The least central charge that holds a charge −1/10 of mass 15 beside an electron, in an S state

In continuous space, with ħ = 1, take particle 1 of mass 1 and charge −1, particle 2 of mass 15 and charge −1/10, and a fixed centre of charge Z:
H = p₁²/2 + p₂²/30 − Z/r₁ − 0.1Z/r₂ + 0.1/r₁₂,
with r₁ and r₂ measured from the centre. The sector with L = 0 and even parity has a level below the 1s energy of particle 1 and the centre exactly when Z exceeds a critical value Z*. Enclose Z*.

Bounds are rounded outwards (lower ones down, upper ones up). Gaps come from the printed numbers, as does the percentage, which is rounded down.

Scaling. In the Bohr units of particle 1 and the centre, with λ = 1/Z, binding means that M(λ) = p₁²/2 + (1/15)p₂²/2 − 1/r₁ − 0.1/r₂ + 0.1λ/r₁₂ + ½ has a negative level. M rises with λ, so one trial function bounds λ* = 1/Z* from below. An upper bound needs a proof that M ≥ 0.

Counting levels. With Π the projector on particle 1's 1s state, Cauchy–Schwarz gives 1/r₁₂ ≥ Π/d(r₂), where d(r) = r + 1/r − (1/r + ½)exp(−2r) is the mean of r₁₂ in that state. Outside Π, M is then at least ½ − ⅛ − 0.075 = 0.3. So M has no more negative levels than p²/30 + v in the s wave, with v = (1/10)(λ/d − 1/r). At λ = 1, v is −0.14, −0.044, −0.0097, −0.0015, −1.9e-4 and −2.4e-5 at r = 0.5, 1, 2, 4, 8 and 16. By Sturm's theorem, the nodes of the zero-energy solution in a step potential below v bound the number of levels:
λ | nodes at r | levels, at most
1 | 1.9 | 1
1.02 | 1.9 | 1
1.41 | none | 0
The projection alone thus gives λ* ≤ 1.41.

Temple's bound for a coupling. M = M(1) has at most one negative direction, so any ψ with ⟨M⟩ < 0 gives M ≥ −|Mψ⟩⟨Mψ|/|⟨M⟩|. Cauchy–Schwarz bounds |Mψ⟩⟨Mψ| by K × 0.1/r₁₂, with K = ⟨Mψ|10r₁₂|Mψ⟩. Hence λ* ≤ 1 + K/|⟨M⟩|, while any ψ gives λ* ≥ 1 − ⟨M⟩/⟨0.1/r₁₂⟩. The two sides are optimized separately and evaluated in interval arithmetic, among
ψ = P(Ω) exp(−r₁ − r₂) + P(Ω − 1) exp(−1.2r₁ − 2.6r₂),
where each P(n) is any polynomial of degree n in r₁, r₂, r₁₂ (absent for n < 0).
Ω | terms | λ* ≥ | λ* ≤ | gap/(λ* − 1) | seconds
0 | 1 | 1.06 | 8.57 | 60 | 0.01
1 | 5 | 1.10 | 3.32 | 18 | 0.01
2 | 14 | 1.123 | 1.219 | 0.76 | 0.02
3 | 30 | 1.124 | 1.139 | 0.12 | 0.06
4 | 55 | 1.1253 | 1.1275 | 0.017 | 0.2
5 | 91 | 1.12558 | 1.12635 | 0.0061 | 0.6
6 | 140 | 1.12566 | 1.12598 | 0.0025 | 2
7 | 204 | 1.12569 | 1.12584 | 0.0012 | 4
8 | 285 | 1.125713 | 1.125780 | 5.3e-4 | 8
9 | 385 | 1.125721 | 1.125755 | 2.7e-4 | 20
At Ω = 3, for example, the upper bound's function has ⟨M⟩ ≈ −0.00672 and K ≈ 9.28e-4. Gaps are divided by λ* − 1 ≈ 0.126. The best bounds give 0.888292 ≤ Z* ≤ 0.888320.

What mattered at Ω = 7:
restriction | terms | λ* ≥ | λ* ≤ | gap/(λ* − 1)
no r₁₂ in P | 64 | 1.11 | 2.40 | 10
only even powers of r₁₂ | 120 | 1.12 | 1.34 | 1.7
P linear in r₁₂ | 113 | 1.125 | 1.165 | 0.32
without exp(−1.2r₁ − 2.6r₂) | 120 | 1.12561 | 1.12647 | 0.0068

What follows. Binding survives a net Coulomb repulsion at long range, down to a central charge at least 11.16% below 1. In the last four rungs the best trial function at its threshold has ⟨r₁₂⟩ = 3.09, 3.12, 3.14 and 3.16 (uncertified), and in the last ⟨1/r₁₂⟩ = 0.498. For Z between Z* and 1, and at 1 itself, the sector has exactly one bound level.